Contact wells on a network of wires

A network has the vertices A, B, C, D, E, wires of lengths AB = 2, BC = 1, AD = 1, AE = 2 and CD = 2, and one infinite lead at A, two infinite leads at D and one infinite lead at E. A continuous ψ on it has the energy ∫ψ′² − Σgᵢψ(i)², with g = (1, 3, −1, 2, 1/2) at the vertices. Enclose the lowest energy E₀.

Bounds are rounded outwards (lower ones down, upper ones up). Gaps and percentages come from the rounded numbers as printed.

At fixed values v on the wells, the least ∫(ψ′² + κ²ψ²) is κv·Mv. A stretch of length L adds coth κL to M's diagonal at both ends and −1/sinh κL between them, and a half-line adds 1. So E₀ ≥ −κ² exactly when κM − diag g ≥ 0, and as no off-diagonal entry is positive it is enough that κ(Mv)ᵢ ≥ gᵢvᵢ for one positive v. Rational e^κ makes M rational.

κ = ln 7 gives (coth, 1/sinh) = (25/24, 7/24) for L = 1 and (1201/1200, 49/1200) for L = 2. With v = (1, 1, 1, 1, 1),
  (367/100) ln 7 ≥ 1, as (Mv)₁ = 1213/300 − 49/1200 − 7/24 − 49/1200 = 367/100
  (171/100) ln 7 ≥ 3, as (Mv)₂ = −49/1200 + 817/400 − 7/24 = 171/100
  (171/100) ln 7 ≥ −1, as (Mv)₃ = −7/24 + 817/400 − 49/1200 = 171/100
  (371/100) ln 7 ≥ 2, as (Mv)₄ = −7/24 − 49/1200 + 1617/400 = 371/100
  (49/25) ln 7 ≥ 1/2, as (Mv)₅ = −49/1200 + 2401/1200 = 49/25
so E₀ ≥ −ln²7 > −3.787.

κ = ln(9/2) gives (coth, 1/sinh) = (85/77, 36/77) for L = 1 and (6577/6545, 648/6545) for L = 2. With v = (1, 5, 1, 1, 1),
  (1816/595) ln(9/2) ≥ 1, as (Mv)₁ = 26924/6545 − 648/1309 − 36/77 − 648/6545 = 1816/595
  (65302/6545) ln(9/2) ≥ 15, as (Mv)₂ = −648/6545 + 13802/1309 − 36/77 = 65302/6545
  −(2146/6545) ln(9/2) ≥ −1, as (Mv)₃ = −180/77 + 13802/6545 − 648/6545 = −2146/6545
  (3312/935) ln(9/2) ≥ 2, as (Mv)₄ = −36/77 − 648/6545 + 26892/6545 = 3312/935
  (162/85) ln(9/2) ≥ 1/2, as (Mv)₅ = −648/6545 + 13122/6545 = 162/85
so E₀ ≥ −ln²(9/2) > −2.263.

κ = ln 4 gives (coth, 1/sinh) = (17/15, 8/15) for L = 1 and (257/255, 32/255) for L = 2. Then v = (0, 1, 0, 0, 0) has Mv = (−32/255, 182/85, −8/15, 0, 0), and κv·Mv = (182/85) ln 4 < 3 = Σgv². So E₀ ≤ −ln²4 < −1.921.

So −2.263 ≤ E₀ ≤ −1.921, a gap of 16% of |E₀|. Numerically (uncertified) E₀ ≈ −2.1870. On the same scale the lower bounds −3.787 and −2.263 miss it by 73% and 3.5%, and the upper by 12%.